22 + 4 unequal charges on the sphere S³ with the long-range repulsion −r

26 classical particles lie on the unit sphere in ℝ⁴: 22 of kind A with charge q = 1 and 4 of kind B with charge q = 4. A pair at chord distance r has the energy qq′ times −r. Enclose the lowest total energy E₀.

Bounds are rounded outwards (lower ones down, upper ones up). Unless stated otherwise, gaps come from the printed bounds.

With t = x·y = 1 − r²/2, two unit charges have f(t) = −(2 − 2t)^(1/2). The zonal polynomials of S³ are P₁ = t, P₂ = (4t² − 1)/3, P₃ = 2t³ − t, P₄ = (16t⁴ − 12t² + 1)/5, … By the addition theorem, Σ_ij z_i z_j P_k(t_ij) ≥ 0 for any weights z.

First take z = q. Then any h = Σ c_k P_k ≤ f with c₁, c₂, … ≥ 0 gives E₀ ≥ [1444c₀ − 86h(1)]/2, as Σq = 38 and Σq² = 86. That is the Delsarte–Yudin problem for M = 722/43 ≈ 16.791 equal particles. If their low multipoles vanished, a particle's partners would have Σ t^j = M⟨t^j⟩ − 1, with the uniform average ⟨t^j⟩, that is −1, 3.1977, −1, 1.0988, −1, … The best h of degree m touches f at the nodes t of their Gauss or Radau rule, with weights w, and proves 43 Σ w f. The table uses the unrounded t and w.
m | t (w) | f(t) | lower bound
1 | −0.063 (15.79) | −1.458 | −990.2
2 | −1 (2.91), 0.149 (12.88) | −2.000, −1.305 | −973.12
3 | −0.577 (6.77), 0.323 (9.02) | −1.776, −1.164 | −968.57
4 | −1 (0.62), −0.474 (6.92), 0.352 (8.25) | −2.000, −1.717, −1.138 | −968.25

A single h touches f at the same t for all pairs, whatever their charges. Instead give pairs of the kinds a and b their own h_ab = c_ab + Σ G_k[a, b] P_k ≤ f. If the matrices G_k are positive semidefinite, each multipole term T_k = ½ Σ_ij q_i q_j G_k[a_i, a_j] P_k(t_ij) is nonnegative, and E is a constant plus Σ_pairs qq′(f − h_ab) + Σ T_k. A certificate of degree 4, checked in interval arithmetic, is
h_AA = −1.36254 + 0.7652 P₁ + 0.1717 P₂ + 0.0652 P₃ + 0.0212 P₄
h_AB = −1.36732 + 0.7467 P₁ + 0.145 P₂ + 0.0371 P₃ + 0.0042 P₄
h_BB = −1.37357 + 0.7287 P₁ + 0.1225 P₂ + 0.0212 P₃ + 0.0009 P₄
The G_k pass an exact positivity test, with determinants 4.0×10⁻⁵, 8.3×10⁻⁶, 5.8×10⁻⁶, 1.4×10⁻⁶. The constant is qq′c_ab for each pair, less ½q² Σ_k G_k[a, a] for each particle:
E₀ ≥ 231 × (−1.36254) + 352 × (−1.36732) + 96 × (−1.37357) − 11 × 1.0233 − 32 × 0.8733 = −967.108.

Semidefinite programs give the best certificates. The middle columns are the dual optimum's nearest shell with at least 0.05 partners, as t (partners), and are uncertified.
degree | A around A | A around B | B around B | lower bound | seconds
1 | 0.011 (21) | −0.08 (22) | −0.18 (3) | −989.8 | 0.08
2 | 0.263 (17.71) | 0.115 (16.75) | −0.049 (3) | −972.60 | 0.1
4 | 0.579 (9.12) | 0.24 (12.64) | 0.014 (2.72) | −967.094 | 0.2
5 | 0.618 (7.72) | 0.285 (10.2) | 0.035 (2.99) | −966.776 | 0.3
6 | 0.639 (7.12) | 0.284 (9.45) | 0.064 (3) | −966.6989 | 0.3
10 | 0.641 (7.03) | 0.28 (9.52) | 0.065 (3) | −966.6980 | 0.5
18 | 0.641 (7.01) | 0.282 (9.49) | 0.065 (3) | −966.6973 | 0.8

The best of 800 numerical descents has its nearest pairs in these ranges (up to four in a row).
pairs | t (partners) | energy of all such pairs
A around A | 0.75 to 0.39 (7.36), 0.32 to −0.17 (8.82), −0.29 to −0.34 (1), −0.44 to −0.6 (2.73) | −298.67329
A around B | 0.38 to 0.23 (8.5), 0.01 (0.5), −0.21 to −0.34 (4.5), −0.45 to −0.51 (2) | −535.64086
B around B | 0.06 to 0.05 (3) | −132.30829
So −966.6973 ≤ E₀ ≤ −966.6224. Relative to the correlation energy (the 44.46 saved over random positions), the gap is 3.7% with a single h of degree 4, and with matrices 52% at degree 1, 13% at 2, 1.1% at 4, 0.35% at 5, 0.17% at 6, 0.17% at 10 and 0.17% at 18.

From unrounded values, the last gap comes from f − h on AA pairs (26%), f − h on AB pairs (21%), T₆ (18%), T₅ (12%) and other terms, each no larger (23% in all). In the degree-18 certificate, the top eigenvectors of G₁, G₂, …, times the charges, weight a B 3.89, 3.23, 1.95, 0.31, −1.17 times as much as an A, against the charge ratio 4.